Be³⁺ at 8 bohr from a hard wall, m = 2: a two-sided bound from Temple's inequality, and the terms that raise the lower bound

An electron moves at distance r from a nucleus of charge 4 fixed at the origin. A hard wall confines it to z ≥ −8. E is the lowest level with angular momentum 2 about the z axis. In atomic units
  H = −∇²/2 + V, with V = −4/r.
The task is to bound E from both sides, without a basis set. Proved bounds are rounded outwards at each step, starting from unrounded values. The window and the final percentages come from the printed energies, and a number after “at most” is rounded up.

The configurations are |z| ≤ r with z ≥ −8. The lowest state is unique and has no nodes beyond those that its symmetry forces, so it is χ times a function of r and z, where χ = (x + iy)². As ∇²χ = 0, ∇²(χf) = χΔf, where Δf = ∇²f + 2∇χ·∇f/χ. Then
  |∇r|² = 1, |∇z|² = 1, ∇r·∇z = z/r, Δr = 6/r, Δz = 0.

Let E₁ be the next level among states of this form, or the start of their continuum if there is none. On these states (H − E)(H − E₁) ≥ 0, as no level lies between. For a trial state with mean ⟨H⟩ < E₁ and variance σ² = ⟨H²⟩ − ⟨H⟩², that gives
  ⟨H⟩ − σ²/(E₁ − ⟨H⟩) ≤ E ≤ ⟨H⟩ (Temple's inequality).
E₁ may be replaced by a proved lower bound that is still above ⟨H⟩, but not by a variational estimate, which is too high. So first bound E₁ from below.

Leaving out the wall can only lower each level. What is left is K = −∇²/2 − 4/r. This is hydrogen-like, with levels −8/n², and among all states with this angular momentum about the axis there is one with n = 3 below those with n = 4. This proves E₁ ≥ −0.5.

So use E₁ ≥ −0.5. Now take ψ = χwP exp(−S), where w = 8 + z vanishes on the wall. For any function g,
  H(χg exp(−S)) = χ(Wg + ∇S·∇g − Δg/2) exp(−S), with W = V + ΔS/2 − |∇S|²/2.
The variance is the mean square of Hψ/ψ − ⟨H⟩, the deviation of the local energy. Each round shows how much of it lies in a few regions, but chooses its term by scanning a fixed list of 17 terms for P and 1 for S. A constant in a denominator is tried at two values, and the better is used. Terms are ranked by the lower bound that they give. The best term, one of the next four, the one with the lowest ⟨H⟩ and a few drawn at random are shortlisted and optimized more thoroughly, and the best of them is kept. A large variational calculation, which is no part of the proof, is done first to set the regions and the constants, to measure gains and to judge when to stop.
The tables below are only computed. Those of the shortlists use unrounded values, and leave out near-ties with the best. For each state that is kept, P is optimized again after S is rounded, and ⟨H⟩ and σ² are enclosed by quadrature with rigorous error bounds.

Start with S = 1.32r and P = 1.
Then ⟨H⟩ ≈ −0.88105 and σ² ≤ 0.00387. Temple's correction is at most 0.00387/0.381 ≤ 0.0102, which proves −0.8913 ≤ E ≤ −0.8810.

Round 1. Of four regions, which may overlap, those with the most variance are:
  region | probability | share of σ² | mean deviation there
  r < 1.4 | 8% | 9% | −0.023
  z < −1.5 | 4% | 21% | −0.13
  z > 1.5 | 12% | 19% | 0.077
With all the parameters optimized again for each shortlisted term:
  term | its coefficient | ⟨H⟩ | σ² | lower bound
  z in S | 0.12 | −0.8887311 | 1.14×10⁻⁴ | −0.889023
  1/(5 + r²) in P | 1.8 | −0.8796393 | 0.00430 | −0.89097
  z in P | −0.10 | −0.8882847 | 3.96×10⁻⁴ | −0.889306
  1/(5 + r + z) in P | 9.3 | −0.8866034 | 9.61×10⁻⁴ | −0.889088
  r² in P | 0.021 | −0.8776154 | 0.00495 | −0.89072
Keep z in S. Rounded, S = 1.33r + 0.12z and P = 1.
Then ⟨H⟩ ≈ −0.8887224 and σ² ≤ 1.18×10⁻⁴. Temple's correction is at most 1.18×10⁻⁴/0.388 ≤ 3.05×10⁻⁴, which proves −0.889028 ≤ E ≤ −0.888722.

Round 2. Of four regions, which may overlap, those with the most variance are:
  region | probability | share of σ² | mean deviation there
  r > 4.1 | 8% | 28% | −0.004
  z < −1.5 | 7% | 62% | −0.026
  z > 1.5 | 7% | 10% | −0.011
With all the parameters optimized again for each shortlisted term:
  term | its coefficient | ⟨H⟩ | σ² | lower bound
  z²/r in P | 0.012 | −0.88881144 | 5.12×10⁻⁵ | −0.8889432
  r³ in P | no gain (meaning under about 1% of what is left to gain)
  1/(5 + r − z) in P | 1.0 | −0.88875275 | 9.34×10⁻⁵ | −0.888993
  r²z² in P | 0.00035 | −0.88881512 | 6.46×10⁻⁵ | −0.8889812
  z² in P | 0.0081 | −0.88886757 | 1.19×10⁻⁵ | −0.8888983
  z³ in P | −0.00068 | −0.88874687 | 1.05×10⁻⁴ | −0.889018
Keep z² in P. Rounded, S = 1.3336r + 0.123z and P = 1 + 0.008z².
Then ⟨H⟩ ≈ −0.88886792 and σ² ≤ 1.19×10⁻⁵. Temple's correction is at most 1.19×10⁻⁵/0.388 ≤ 3.07×10⁻⁵, which proves −0.8888987 ≤ E ≤ −0.8888679.

Round 3. Of four regions, which may overlap, those with the most variance are:
  region | probability | share of σ² | mean deviation there
  r > 4.1 | 8% | 60% | −0.0008
  z < −1.5 | 7% | 77% | −0.006
  z > 1.5 | 8% | 20% | 0.0046
With all the parameters optimized again for each shortlisted term:
  term | its coefficient | ⟨H⟩ | σ² | lower bound
  r²z in P | 0.00091 | −0.888627666 | 1.05×10⁻⁴ | −0.88889662
  z in P | 0.089 | −0.888886570 | 1.63×10⁻⁶ | −0.88889077
  z⁴ in P | 0.00010 | −0.888869320 | 1.07×10⁻⁵ | −0.88889674
  1/(1 + r + z) in P | 0.0021 | −0.888865438 | 1.27×10⁻⁵ | −0.88889816
  r in P | −0.026 | −0.888867502 | 1.18×10⁻⁵ | −0.88889785
Keep z in P. Rounded, S = 1.3335r + 0.21z and P = 1 + 0.0116z² + 0.085z.
Then ⟨H⟩ ≈ −0.888886518 and σ² ≤ 1.67×10⁻⁶. Temple's correction is at most 1.67×10⁻⁶/0.388 ≤ 4.31×10⁻⁶, which proves −0.88889083 ≤ E ≤ −0.88888651.
The last table's best bound is within the search's tolerance of the large calculation's E, so stop here.

The window is 4.3×10⁻⁶ wide, at most 4.9×10⁻⁶ of the binding energy below the continuum for this symmetry at 0. The large variational calculation gives E ≈ −0.88888867 and E₁ ≤ −0.496 (computed). So 50% of the window lies below E, and a better bound on E₁ could cut Temple's correction by at most 2%.